Free energy of the six-state clock antiferromagnet on the dice lattice

The infinite dice lattice has sites A, B and C in each cell (x,y). The bonds are A–B, A–B(−1,0), A–B(0,−1), B–C, B–C(−1,0), B–C(0,−1) and their translates, where a bare letter means cell 0. Each site has an angle θ of 0 to 5 times 60°, and cᵢⱼ = 2cos(θᵢ − θⱼ). The Boltzmann weight has a factor (2/3)^cᵢⱼ for each bond. Z sums these weights on a box of N sites with free boundaries. Bound p = lim (ln Z)/N, which is −βf per site.

Bounds are rounded outwards (lower ones down, upper ones up). Gaps and percentages come from the printed numbers.

Give the states 0, 1, 2, 3, 4, 5 independent probabilities (22/115, 3/115, 1/115, 3/115, 22/115, 64/115) on A and C; (3/739, 95/739, 542/739, 95/739, 3/739, 1/739) on B. By Gibbs–Bogoliubov, p is at least any state's entropy plus its mean log weight, here 1.0631 − 2.4431 ln(2/3), so p ≥ 2.0536.

Order the sites by y, then x, then letter, and write the weight as a product of one factor W per site, which depends on that site and on a few earlier ones, its shield. Summing over the last site turns its W into a number R(shield), and so on backwards, so each site multiplies Z by between min R and max R. Moving a positive factor from some sites in one W to their translates in another leaves p unchanged, and can make R more even. Each site is numbered 0, and its shield 1, 2, … is the first k of its list, but always includes those before the semicolon, with which it interacts.
A: B(−1,0), B(0,−1); C(−1,0), C(0,−1), B(1,−1)
B: A, C(−1,0), C(0,−1); B(1,−1), C(1,−1)
C: B; C(1,−1), B(2,−1), B(1,−1), C(2,−1)
Shield states are listed up to rotations and reflections of all the spins together.

With nothing moved, only the sites that interact with site 0 matter.
A: W = (2/3)^(c₀₁ + c₀₂), so R(00) = 0.198 + 2×0.444 + 2×2.250 + 5.063 ≈ 10.65, R(01) = 2×0.2963 + 2 + 2×3.3750 ≈ 9.343, R(02) = 2×0.667 + 0.444 + 2×1.500 + 2.250 = 7.028, R(03) = 6 = 6.000.
B: W = (2/3)^(c₀₁ + c₀₂ + c₀₃), so R(000) = 0.088 + 2×0.296 + 2×3.375 + 11.391 ≈ 18.82, R(001) = R(010) = R(011) = 0.13 + 0.20 + 1.50 + 7.59 + 5.06 + 0.67 = 15.15, R(002) = R(020) = R(022) = 2×0.2963 + 2 + 2×3.3750 ≈ 9.343, R(012) = R(015) = R(021) = 2×0.444 + 0.198 + 2×2.250 + 5.063 ≈ 10.65, R(024) = 6 = 6.000, and otherwise R = 7.028.
C: W = (2/3)^c₀₁, and R = 4/9 + 2×2/3 + 2×3/2 + 9/4 = 253/36 always.
Hence, rounding outwards, 6.000 × 6.000 × 253/36 ≤ e^(3p) ≤ 10.65 × 18.83 × 253/36, and 1.844 ≤ p ≤ 2.417.

At k = 3, move factors from 1,2 of B to 0,3 of A and 2,3 of B to 0,2 of C.
A: W = (2/3)^(c₀₁ + c₀₂) · (8/7)^c₀₃, so R(000) = 9.087, R(001) = 9.919, R(002) = 11.71, R(003) = 0.15 + 2×0.39 + 2×2.57 + 6.61 = 12.68, R(010) = R(011) = 8.281, R(012) = R(015) = 9.480, R(013) = R(014) = 10.77, R(020) = R(022) = 6.793, R(021) = 6.452, R(023) = R(025) = 7.504, R(024) = 7.874, and otherwise R = 6.107.
B: W = (2/3)^(c₀₁ + c₀₂ + c₀₃) · (7/8)^(c₁₂ + c₂₃), so R(000) = 11.03, R(001) = R(011) = 10.15, R(002) = R(022) = 8.175, R(010) = 11.60, R(012) = 8.153, R(014) = R(032) = 8.032, R(015) = R(021) = 10.65, R(020) = 2×0.387 + 2×1.306 + 2×4.408 ≈ 12.20, R(024) = 7.837, R(025) = R(031) = 10.49, R(030) = 11.99, and otherwise R = 7.028.
C: W = (2/3)^c₀₁ · (8/7)^c₀₂, so R(000) = R(001) = R(002) = R(003) = 0.5805 + 2×0.7619 + 2×1.3125 + 1.7227 = 6.452, R(020) = R(021) = R(022) = R(023) = R(024) = R(025) = 0.389 + 0.762 + 1.959 + 2.571 + 1.313 + 0.510 = 7.504, R(030) = R(031) = R(032) = R(033) = 0.3403 + 2×0.5833 + 2×1.7143 + 2.9388 ≈ 7.874, and otherwise R = 6.793.
Hence, rounding outwards, 6.107 × 7.027 × 6.451 ≤ e^(3p) ≤ 12.69 × 12.21 × 7.875, and 1.874 ≤ p ≤ 2.369.

Next, arbitrary moved factors are optimized for each side separately, the lower one by a local search, which tries breaking the symmetry only up to k = 4. The upper bound is then the Markov entropy decomposition, which replaces the entropy per site by that of a site given its shield. Gaps are relative to Δ = p − 1.7918, the gain over uniformly random states, which is 0.359 at the midpoint of the best bounds.
k | shield states | p ≥ | p ≤ | gap/Δ | time
1 | 25 | 2.074 | 2.417 | 96% | 0.2 s
2 | 28 | 2.078 | 2.341 | 73% | 0.2 s
3 | 60 | 2.085 | 2.317 | 65% | 0.3 s
4 | 336 | 2.090 | 2.240 | 42% | 3 s
5 | 1,968 | 2.090 | 2.211 | 34% | 2 s

Adding C(0,−1) for A, B(1,−1) for B and B(1,−1) for C at k = 4 divides the gap by 1.5, while adding C(−1,0) for A and B(2,−1) for C at k = 3 removes 12% of it. The Bethe approximation, 2.1377, is not excluded by the bounds. At k = 4, the upper bound is 2.417 with nothing moved, no better with one-site factors, 2.242 with pairs and 2.240 with triples, as with all factors.

The local distribution that attains the k = 5 upper bound has, uncertified, ⟨cᵢⱼ⟩ = −1.140, against −1.222 in the product state. With the weight (2/3)^(cᵢⱼ) changed to w^(cᵢⱼ), the bounds on p are these.
w | product state ≥ | k = 4 ≥ | k = 4 ≤
1/3 | 4.443 | 4.443 | 4.482
1/2 | 2.939 | 2.944 | 3.060
3/5 | 2.343 | 2.368 | 2.509
2/3 | 2.053 | 2.090 | 2.240
3/4 | 1.826 | 1.927 | 2.007
4/5 | 1.791 | 1.874 | 1.915
7/8 | 1.791 | 1.8232 | 1.8325